From D towards DQG, one inequality at a time: ClOO, (5e, 4o)

The model geometry is Cs, with these bond lengths in Å: O1–O2 1.18; Cl–O2 2.34. Angle: Cl–O2–O1 117°. H is the Coulomb Hamiltonian of 5 electrons in the 4 natural orbitals of a ²A″ CASSCF/cc-pVTZ solution, with 14 inner orbitals (13 a′, 1 a″) kept full. This finite model is defined by its integrals in double precision, and its lower bounds say nothing about the continuum.

Orbitals (Cs labels; main atomic weights):
1 (a′): in-plane π*(O1–O2); O2 2p 50%, O1 2p 49%
2 (a″): π(O1–O2); O 2p 99%
3 (a″): Cl 3pπ
4 (a″): π*(O1–O2); O 2p 100%

The determinant Φ with occupations |2210⟩ and unpaired spins up lies at −609.0294 hartree. E is H's lowest doublet eigenvalue, in millihartree (mEh) from there, and −E will be called the correlation energy. Starting from the D lower bound, how much does each short violated inequality of type Q or G buy?

Energy bounds are rounded outwards (lower ones down, upper ones up). The gaps and percentages that follow come from the printed numbers.

⟨H⟩ is linear in the one- and two-electron density matrices (the moments), so its minimum under conditions that every state obeys is a lower bound, here certified in interval arithmetic. The minimizing moments are called the optimum. With annihilators a, occupations n = a†a and their total N, ⟨B†B⟩ ≥ 0 for any linear combination B of monomials aa (D), a†a† (Q) or a†a (G). With S_z = S = 1/2, the sum rules are ⟨X(N↑ − 3)⟩ = ⟨X(N↓ − 2)⟩ = ⟨XS₊⟩ = 0 for X = 1 or a†a.

Full CI (11 ²A″ functions) gives a state Ψ with the leading weights |2210⟩ 0.8887, |2012⟩ 0.0696, |0212⟩ 0.0410, |0221⟩ 0.0003 and occupations 1.917, 1.860, 1.000, 0.222. Ψ proves E ≤ −66.8087 and is numerically exact, so a lower bound's gap to that is its own slack. D gives E ≥ −1072.1, a gap of 1505% of the correlation energy, and DQG gives E ≥ −66.8090 (0.00045%, in 0.1 s). Each step below finds a few monomials that expose a violation in the last optimum, imposes the condition on all their combinations (a small block of its matrix), and minimizes again. Progress is given as a share of the way from D to DQG. Moments are uncertified, and those of the D optimum include the occupations 0.000, 2.496, 0.182, 2.322.

Step 1. The optimum violates G on orbitals 2 [π(O1–O2)] and 4 [π*(O1–O2)]. Take B₁ = a†₄↑a₂↓ and B₂ = a†₂↑a₄↓.
rounded mean of | Ψ | D
B₁†B₁ = n₂↓(1−n₄↑) = n₂↓ − n₂↓n₄↑ | 0.889 | 0.060
B₂†B₂ = (1−n₂↑)n₄↓ = n₄↓ − n₂↑n₄↓ | 0.070 | 0.001
B₁†B₂ = a†₂↓a₄↑a†₂↑a₄↓ = −a†₂↑a†₂↓a₄↓a₄↑ | 0.249 | 1.844
In the last column the cross term's size exceeds the Cauchy–Schwarz limit √(0.060×0.001) = 0.008. For B = B₁ − B₂, ⟨B†B⟩ = 0.060 + 0.001 − 2×1.844 = −3.627, against 0.461 in Ψ. Then E ≥ −935.9, up by 136.2, and 14% of the way.

Step 2. The optimum violates G on orbitals 2 [π(O1–O2)] and 3 [Cl 3pπ]. For B = a†₂↑a₃↓, B†B = (1−n₂↑)n₃↓ = n₃↓ − n₂↑n₃↓ has the rounded mean 0.000 in Ψ, but −1.517 in that optimum. Then E ≥ −812.4, up by 123.5, and 26% of the way.

Step 3. The optimum violates G on orbitals 2 [π(O1–O2)], 3 [Cl 3pπ] and 4 [π*(O1–O2)]. Take B₁ = a†₄↑a₃↑ and B₂ = a†₂↑a₃↑.
rounded mean of | Ψ | after step 2
B₁†B₁ = n₃↑(1−n₄↑) = n₃↑ − n₃↑n₄↑ | 0.889 | 0.321
B₂†B₂ = (1−n₂↑)n₃↑ = n₃↑ − n₂↑n₃↑ | 0.070 | −0.319
B₁†B₂ = −n₃↑a†₂↑a₄↑ | 0.002 | 1.274
The last column's −0.319 for B₂ is already impossible, and the cross term makes it worse. For B = B₁ − B₂, ⟨B†B⟩ = 0.321 − 0.319 − 2×1.274 = −2.546, against 0.955 in Ψ. Then E ≥ −760.9, up by 51.5, and 31% of the way.

Step 4. The optimum violates Q on orbital 3 [Cl 3pπ]. For B = a†₃↑a†₃↓, B†B = (1−n₃↑)(1−n₃↓) = 1 − n₃↑ − n₃↓ + n₃↑n₃↓ has the rounded mean 0.000 in Ψ, but −0.977 in that optimum. Then E ≥ −607.7, up by 153.2, and 46% of the way.

Step 5. The optimum violates G on orbitals 2 [π(O1–O2)] and 4 [π*(O1–O2)]. For B = a†₂↑a₄↑, B†B = (1−n₂↑)n₄↑ = n₄↑ − n₂↑n₄↑ has the mean 0.070 in Ψ, but −1.009 in that optimum. Then E ≥ −507.4, up by 100.3, and 56% of the way.

Step 6. The optimum violates G on orbitals 2 [π(O1–O2)], 3 [Cl 3pπ] and 4 [π*(O1–O2)]. Take B₁ = a†₄↓a₂↓ and B₂ = a†₂↑a₃↑.
rounded mean of | Ψ | after step 5
B₁†B₁ = n₂↓(1−n₄↓) = n₂↓ − n₂↓n₄↓ | 0.889 | 0.261
B₂†B₂ = (1−n₂↑)n₃↑ = n₃↑ − n₂↑n₃↑ | 0.070 | 0.050
B₁†B₂ = a†₂↓a₄↓a†₂↑a₃↑ = a†₂↑a†₂↓a₄↓a₃↑ | −0.002 | −1.125
In the last column the cross term's size exceeds the Cauchy–Schwarz limit √(0.261×0.050) = 0.114. For B = B₁ + B₂, ⟨B†B⟩ = 0.261 + 0.050 − 2×1.125 = −1.939, against 0.955 in Ψ. Then E ≥ −488.3, up by 19.1, and 58% of the way.

Step 7. The optimum violates G on orbital 2 [π(O1–O2)]. For B = a†₂↑a₂↓, B†B = (1−n₂↑)n₂↓ = n₂↓ − n₂↑n₂↓ has the rounded mean 0.000 in Ψ, but −0.577 in that optimum. Then E ≥ −467.6, up by 20.7, and 60% of the way.

Step 8. The optimum violates G on orbitals 1 [in-plane π*(O1–O2)] and 2 [π(O1–O2)]. For B = a†₂↓a₁↑, B†B = n₁↑(1−n₂↓) = n₁↑ − n₁↑n₂↓ has the mean 0.070 in Ψ, but −0.559 in that optimum. Then E ≥ −454.7, up by 12.9, and 61% of the way.

Step 9. The optimum violates G on orbitals 2 [π(O1–O2)], 3 [Cl 3pπ] and 4 [π*(O1–O2)]. Take B₁ = a†₃↑a₄↓ and B₂ = a†₃↑a₂↓.
rounded mean of | Ψ | after step 8
B₁†B₁ = (1−n₃↑)n₄↓ = n₄↓ − n₃↑n₄↓ | 0.000 | 0.011
B₂†B₂ = n₂↓(1−n₃↑) = n₂↓ − n₂↓n₃↑ | 0.000 | −0.180
B₁†B₂ = (1 − n₃↑)a†₄↓a₂↓ | 0.000 | 0.893
The last column's −0.180 for B₂ is already impossible, and the cross term makes it worse. For B = B₁ − B₂, ⟨B†B⟩ = 0.011 − 0.180 − 2×0.893 = −1.955, against 0.000 in Ψ. Then E ≥ −424.6, up by 30.1, and 64% of the way.

Step 10. The optimum violates G on orbitals 1 [in-plane π*(O1–O2)], 2 [π(O1–O2)] and 3 [Cl 3pπ]. Take B₁ = a†₃↑a₁↑ and B₂ = a†₂↑a₁↑.
rounded mean of | Ψ | after step 9
B₁†B₁ = n₁↑(1−n₃↑) = n₁↑ − n₁↑n₃↑ | 0.000 | 0.278
B₂†B₂ = n₁↑(1−n₂↑) = n₁↑ − n₁↑n₂↑ | 0.070 | −0.185
B₁†B₂ = −n₁↑a†₂↑a₃↑ | −0.004 | −0.665
The last column's −0.185 for B₂ is already impossible, and the cross term makes it worse. For B = B₁ + B₂, ⟨B†B⟩ = 0.278 − 0.185 − 2×0.665 = −1.237, against 0.062 in Ψ. Then E ≥ −420.5, up by 4.1, and 65% of the way.

Some later steps, taken in the same way:
step | type | the block's lowest eigenvalue | E ≥ | of the way | gap over −E
15 | Q | −0.45 | −206.3 | 86% | 209%
20 | G | −0.24 | −169.2 | 90% | 153%
30 | G | −0.24 | −138.9 | 93% | 108%
40 | G | −0.16 | −96.2 | 97% | 44%

At step 10, withdrawing the block of step 1, 2, 3, 4, 5, 6, 7, 8, 9 or 10 would cost 288.2, 20.4, 2.8, 116.9, 78.5, 1.3, 32.3, 9.3, 29.9 or 4.1 mEh. After step 40, the whole matrices still have an eigenvalue of −0.19 in Q and −0.28 in G.